Is the CCSD density matrix that of any state? HBN⁻ with B–N at 1.5 Å, (10e, 9o)

The model geometry is linear, with these bond lengths in Å: B–N 1.26; B–H 1.20. From there B–N is set to 1.5 Å, the pieces moving rigidly. H is the Coulomb Hamiltonian of 10 electrons in the 9 natural orbitals of a ¹A₁ CASSCF/cc-pVDZ solution, with 2 inner orbitals (2 a₁) kept full. This finite model is defined by its integrals in double precision, and its lower bounds say nothing about the continuum.

Orbitals (C2v labels; main atomic weights):
1 (a₁): σ on N; N 2s 84%
2 (a₁): σ(B–H); H 1s 50%, B 2s 27%
3 (a₁): σ(B–N); N 2p 63%, B 2p 18%
4 (b₁), 5 (b₂): π(B–N); N 2p 60%, B 2p 39%
6 (b₁), 7 (b₂): π*(B–N); B 2p 57%, N 2p 40%
8 (a₁): σ*(B–N, B–H); B 2s 49%, N 2p 25%
9 (a₁): σ*(B–N, B–H); B 2p 50%, H 1s 36%

The determinant Φ with occupations |222220000⟩ lies at −79.5985 hartree. E is H's lowest singlet eigenvalue, in millihartree (mEh) from there, and −E will be called the correlation energy. Which positivity conditions do the CCSD moments break, and does that take the CCSD energy below E?

Energy bounds are rounded outwards (lower ones down, upper ones up), and the Hartree–Fock, MP2, CCSD and CCSD(T) energies towards E. The bounds' gaps, and the percentages that follow, come from the printed numbers.

⟨H⟩ is linear in the one- and two-electron density matrices (the moments), so its minimum under conditions that every state obeys is a lower bound, here certified in interval arithmetic. The minimizing moments are called the optimum. With annihilators a, occupations n = a†a and their total N, ⟨B†B⟩ ≥ 0 for any linear combination B of monomials aa (D), a†a† (Q) or a†a (G). For aaa (T1) or a†aa (T2), the three-electron terms cancel in ⟨B†B + BB†⟩ ≥ 0. The moments are spin-invariant, and obey the sum rules ⟨X(N − 10)⟩ = ⟨XS_z⟩ = 0 for X = 1 or a†a.

Full CI (1,436 ¹A₁ functions) gives a state Ψ with the leading weights |222220000⟩ 0.875, |222111100⟩ 0.025, |222022000⟩ 0.023, |222200200⟩ 0.023, |221121010⟩ 0.011, |221210110⟩ 0.011. Ψ proves E ≤ −167.777 and is numerically exact, so a lower bound's gap to that is its own slack. MP2, CCSD (iterated from the CISD amplitudes) and CCSD(T) are floating-point values for the same H, on the restricted Hartree–Fock solution that Φ relaxes to. Its HOMO–LUMO gap is 0.57 hartree. In mEh from Φ, it lies at −0.576, MP2 at −168.163, CCSD at −163.263 and CCSD(T) at −164.659.

The CCSD moments are symmetrized matrix elements between its left (Λ) and right states. They obey the sum rules and give its energy, but since the two states differ, squares need not be positive. Like the optima, they are uncertified. In this selection, n with no arrow counts both spins, and S is an orbital's spin.
rounded mean of | Ψ | CCSD | DQG+T1+T2 | DQG
n₁ | 1.993 | 1.994 | 1.993 | 1.987
n₂ | 1.980 | 1.981 | 1.980 | 1.971
n₃ | 1.956 | 1.960 | 1.955 | 1.947
n₄, n₅ | 1.902 | 1.908 | 1.898 | 1.888
n₆, n₇ | 0.102 | 0.094 | 0.105 | 0.119
n₈ | 0.050 | 0.046 | 0.052 | 0.059
n₉ | 0.014 | 0.014 | 0.015 | 0.020
a†₆↑a†₆↓a₄↓a₄↑ | −0.157 | −0.155 | −0.159 | −0.160
a†₈↑a†₈↓a₃↓a₃↑ | −0.071 | −0.069 | −0.072 | −0.067
a†₉↑a†₉↓a₂↓a₂↑ | −0.050 | −0.050 | −0.050 | −0.064
S₄·S₆ | −0.020 | −0.017 | −0.019 | −0.022
S₃·S₈ | −0.014 | −0.013 | −0.014 | −0.017

An eigenvalue is the least value of a condition's mean square over B with coefficients of norm 1. For the CCSD moments:
condition | eigenvalue | its operator B
D | −0.00070 | 0.70 a₆↓a₆↑ − 0.70 a₇↓a₇↑ + 0.11 a₄↓a₄↑ − 0.11 a₅↓a₅↑
Q | −0.00075 | 0.70 a†₄↑a†₄↓ − 0.70 a†₅↑a†₅↓ + 0.11 a†₆↑a†₆↓ − 0.11 a†₇↑a†₇↓
G | −0.00058 | 0.50 a†₄↑a₆↑ − 0.50 a†₄↓a₆↓ + 0.50 a†₅↑a₇↑ − 0.50 a†₅↓a₇↓ + …
T1 | −0.00051 | 0.68 a₆↓a₆↑a₁↑ − 0.68 a₇↓a₇↑a₁↑ + 0.10 a₄↓a₄↑a₁↑ − 0.10 a₅↓a₅↑a₁↑ + …
T2 | −0.00057 | 0.48 n₇↑a₅↑ + 0.32 n₇↓a₅↑ − 0.31 a†₆↑a₇↑a₄↑ + 0.25 a†₈↑a₇↑a₃↑ − 0.24 a†₆↓a₇↓a₄↑ + …

CCSD violates D, for example on orbitals 4, 5 [π(B–N)] and 6, 7 [π*(B–N)]. Take B₁ = a₅↓a₄↑, B₂ = a₅↑a₄↓ and B₃ = a₇↓a₆↑.
rounded mean of | Ψ | CCSD
B₁†B₁ = n₄↑n₅↓ | 0.9165 | 0.9194
B₂†B₂ = n₄↓n₅↑ | 0.9165 | 0.9194
B₃†B₃ = n₆↑n₇↓ | 0.0152 | 0.0110
B₁†B₂ = a†₄↑a†₅↓a₅↑a₄↓ | −0.0086 | −0.0093
B₁†B₃ = a†₄↑a†₅↓a₇↓a₆↑ | 0.0959 | 0.0900
B₂†B₃ = a†₄↓a†₅↑a₇↓a₆↑ | −0.0466 | −0.0496
For B = 2B₁ − B₂ − 19B₃, the last column gives ⟨B†B⟩ = 4×0.9194 + 0.9194 + 361×0.0110 + 4×0.0093 − 76×0.0900 − 38×0.0496 = −0.1196, against 1.0449 in Ψ.

CCSD violates Q, for example on orbitals 3 [σ(B–N)], 4 [π(B–N)] and 6 [π*(B–N)]. Take B₁ = a†₆↑a†₆↓, B₂ = a†₄↑a†₄↓ and B₃ = a†₃↑a†₃↓.
rounded mean of | Ψ | CCSD
B₁†B₁ = (1−n₆↑)(1−n₆↓) = 1 − n₆↑ − n₆↓ + n₆↑n₆↓ | 0.9283 | 0.9330
B₂†B₂ = (1−n₄↑)(1−n₄↓) = 1 − n₄↑ − n₄↓ + n₄↑n₄↓ | 0.0283 | 0.0258
B₃†B₃ = (1−n₃↑)(1−n₃↓) = 1 − n₃↑ − n₃↓ + n₃↑n₃↓ | 0.0073 | 0.0063
B₁†B₂ = a₆↓a₆↑a†₄↑a†₄↓ = a†₄↑a†₄↓a₆↓a₆↑ | −0.1566 | −0.1552
B₁†B₃ = a₆↓a₆↑a†₃↑a†₃↓ = a†₃↑a†₃↓a₆↓a₆↑ | −0.0168 | −0.0165
B₂†B₃ = a₄↓a₄↑a†₃↑a†₃↓ = a†₃↑a†₃↓a₄↓a₄↑ | 0.0044 | 0.0045
For B = B₁ + 6B₂ − 2B₃, the last column gives ⟨B†B⟩ = 0.9330 + 36×0.0258 + 4×0.0063 − 12×0.1552 + 4×0.0165 − 24×0.0045 = −0.0174, against 0.0587 in Ψ.

CCSD violates G, for example on orbitals 4, 5 [π(B–N)] and 6, 7 [π*(B–N)]. Take B₁ = a†₆↑a₅↓ and B₂ = a†₄↑a₇↓.
rounded mean of | Ψ | CCSD
B₁†B₁ = n₅↓(1−n₆↑) = n₅↓ − n₅↓n₆↑ | 0.91313 | 0.91587
B₂†B₂ = (1−n₄↑)n₇↓ = n₇↓ − n₄↑n₇↓ | 0.01315 | 0.00863
B₁†B₂ = a†₅↓a₆↑a†₄↑a₇↓ = −a†₄↑a†₅↓a₇↓a₆↑ | −0.09588 | −0.09002
In the last column the cross term's size exceeds the Cauchy–Schwarz limit √(0.91587×0.00863) = 0.08890. For B = B₁ + 10B₂, ⟨B†B⟩ = 0.91587 + 100×0.00863 − 20×0.09002 = −0.02153, against 0.31053 in Ψ.

The lower bounds L are:
conditions | L | gap over −E | seconds
DQ | −1468.042 | 775% | 0.2
DQG | −188.200 | 12% | 0.2
DQG+T1 | −178.542 | 6.4% | 0.5
DQG+T1+T2 | −169.580 | 1.1% | 3.5
Each comes with an identity ⟨H⟩ − L = a sum of squares, which holds for any moments that obey the sum rules. Split by condition, the certificates found give, in mEh:
certificate | moments | D | Q | G | T1 | T2 | rounding | ⟨H⟩ − L
DQ | Ψ | 245.985 | 1054.278 | – | – | – | 0.002 | 1300.265
DQ | CCSD | 243.642 | 1061.137 | – | – | – | 0.000 | 1304.779
DQG | Ψ | 1.616 | 4.226 | 14.580 | – | – | 0.001 | 20.423
DQG | CCSD | 1.473 | 4.587 | 18.878 | – | – | −0.001 | 24.937
DQG+T1 | Ψ | 0.082 | 0.718 | 4.473 | 5.491 | – | 0.001 | 10.765
DQG+T1 | CCSD | 0.099 | 0.844 | 10.103 | 4.233 | – | 0.000 | 15.279
DQG+T1+T2 | Ψ | 0.007 | 0.028 | 0.561 | 0.000 | 1.206 | 0.001 | 1.803
DQG+T1+T2 | CCSD | 0.015 | 0.148 | 2.942 | 0.000 | 3.212 | 0.000 | 6.317

CCSD is at least 4.514 mEh above E (about 2.7% of −E), although no state has its moments. CCSD(T) is at least 3.118 mEh above E (about 1.9% of −E). MP2 lies within the last pair of printed bounds, which do not say on which side of E it is.